How a potential on O1 polarizes the rest of nitrosobenzene

Nitrosobenzene, C₆H₅NO, has the SMILES O=Nc1ccccc1, whose order numbers its heavy atoms. It is held planar, with these (y, z) in Å: O1 (0.37, 3.23), N2 (−0.58, 2.47), C3 (−0.24, 1.07), C4 (1.08, 0.59), C5 (1.29, −0.79), C6 (0.21, −1.67), C7 (−1.10, −1.19), C8 (−1.33, 0.19). Hydrogens lie on the outer bisectors, with C–H = 1.09 Å. Ĥ is the Coulomb Hamiltonian of 8 π electrons (48 more are frozen) in 8 orbitals: π₁² π₂² π₃² π₄² of Hartree–Fock (RHF) in cc-pVDZ, and the 4 virtual π combinations closest to the STO-3G space. Its rounded integrals define a finite-basis problem, not the continuum one. Energies are in Eh, with totals counted from E(RHF) = −359.373 Eh. The Fock levels are π₁ −0.597 (41% on O1), π₂ −0.511, π₃ −0.358 (28% on C5), π₄ −0.355 (33% on C7), π₅ 0.121 (33% on N2), π₆ 0.219 (26% each on C5 and C8), π₇ 0.264 (25% on C6) and π₈ 0.451. Percentages are uncertified weights of orbitals on atoms and, below, of vectors in excitations i → a of the RHF determinant (only the largest are listed).

ψ is the lowest of 1764 ¹A′ states (in Cs), with energy E₀. Let O_b be the number of π electrons on atom b, in Löwdin-orthogonalized projections of the valence STO-3G functions. Adding −εO_a to Ĥ, where a is O1, changes ⟨O_b⟩ by εR_b to first order. Bound R_b, first when b is C5. Bounds are rounded outwards. Widths are taken from the printed bounds; other table entries, intermediate steps and diagnostics use unrounded values.

As an exception, the self-response's ratio to the uncoupled one comes from the printed numbers. Its range is rounded outwards.

R_b = 2⟨f|K⁻¹|g⟩, where K = Ĥ − E₀, and f and g are the parts of O_aψ and O_bψ orthogonal to ψ. An untimed diagonalization, then verified, supplies ψ and the gap in K ⪰ Δ for each symmetry in which f has a part:
symmetry | states | lowest state | Δ | f consists of | ‖f‖ | ‖g‖ | ⟨f, g⟩
¹A′ | 1763 | 20% π₄ → π₅ | 0.231 | 44% π₁ → π₅ and 14% π₁ → π₇ | 0.5265 | 0.6064 | −0.0017

For any x and y, with residuals r = f − Kx and s = g − Ky, J = ⟨f, y⟩ + ⟨x, s⟩ is off by ⟨r|K⁻¹|s⟩. As ‖2K⁻¹ − 1/Δ‖ ≤ 1/Δ, R_b lies in 2J + (⟨r, s⟩ ± ‖r‖‖s‖)/Δ (Barnsley–Robinson). With x = y = 0 this is (−0.001658 ± 0.5265×0.6064)/0.231 ≈ [−1.39, 1.38]. Taking x = f/ω, with f's mean excitation energy ω = 0.535, and y likewise, gives −0.0124 + (−0.0003873 ± 0.1210×0.1349)/0.231 ≈ [−0.09, 0.06]. Later rows make J stationary in larger spaces: the span of O_cψ over all atoms c, or excitations of the determinant. Widths are relative to the uncertified R_b = −0.0120.
x and y | dimension | ms | 2J | centre shift | ± | R_b | relative width | R_a
x = y = 0 | 0 | 13 | 0 | −0.007 | 1.382 | [−1.39, 1.38] | 23100% | [0.00, 2.41]
x ∝ f, y ∝ g | 1 | 15 | −0.012 | −0.002 | 0.071 | [−0.09, 0.06] | 1250% | [1.03, 1.17]
span of all O_cψ | 7 | 13 | −0.0161 | 0.0043 | 0.0475 | [−0.060, 0.036] | 800% | [1.073, 1.139]
singles | 16 | 28 | −0.006 | −0.008 | 0.733 | [−0.75, 0.72] | 12200% | [0.82, 2.03]
up to doubles | 152 | 26 | −0.014 | 0.004 | 0.63 | [−0.64, 0.63] | 10600% | [0.89, 1.91]
up to triples | 568 | 32 | −0.013 | 0.002 | 0.086 | [−0.10, 0.08] | 1500% | [1.07, 1.23]
up to quadruples | 1194 | 70 | −0.0123 | 0.001 | 0.0429 | [−0.055, 0.032] | 725% | [1.085, 1.151]
up to quintuples | 1610 | 110 | −0.01202 | 0.0001 | 0.00216 | [−0.0141, −0.0097] | 37% | [1.0919, 1.0970]

2J is no bound off the diagonal: it is too high in the row 'singles' and too low in 'span of all O_cψ'. The 7 vectors made from the correlated ψ give an interval 13 times narrower than the 152 excitations of the determinant.

For all atoms, beside the uncertified sum over uncoupled RHF orbitals:
b | bonds from O1 | ⟨f, g⟩ | uncoupled | x ∝ f, y ∝ g | span of all O_cψ | up to quintuples | first of all the trial spaces to fix the sign
O1 | 0 | 0.2772 | 1.374 | [1.03, 1.17] | [1.073, 1.139] | [1.0919, 1.0970] | x ∝ f, y ∝ g
N2 | 1 | −0.2519 | −1.140 | [−0.95, −0.84] | [−0.928, −0.857] | [−0.8858, −0.8817] | x ∝ f, y ∝ g
C3 | 2 | 0.0039 | 0.009 | [−0.03, 0.14] | [0.01, 0.12] | [0.0626, 0.0671] | span of all O_cψ
C4 | 3 | −0.0115 | −0.077 | [−0.19, −0.02] | [−0.17, −0.06] | [−0.1163, −0.1118] | x ∝ f, y ∝ g
C8 | 3 | −0.0084 | −0.097 | [−0.15, 0.02] | [−0.13, −0.02] | [−0.0763, −0.0717] | span of all O_cψ
C5 | 4 | −0.0017 | −0.001 | [−0.09, 0.06] | [−0.060, 0.036] | [−0.0141, −0.0097] | up to quintuples
C7 | 4 | −0.0013 | 0.001 | [−0.08, 0.07] | [−0.052, 0.044] | [−0.0064, −0.0020] | up to quintuples
C6 | 5 | −0.0063 | −0.070 | [−0.14, 0.02] | [−0.13, −0.02] | [−0.0737, −0.0691] | span of all O_cψ

Alternation of the sign with the number of bonds provably fails at C5 and C7. The uncoupled estimate has the wrong sign at C7. By the best bounds on R_a, the self-response is 0.79 to 0.80 times the uncoupled one.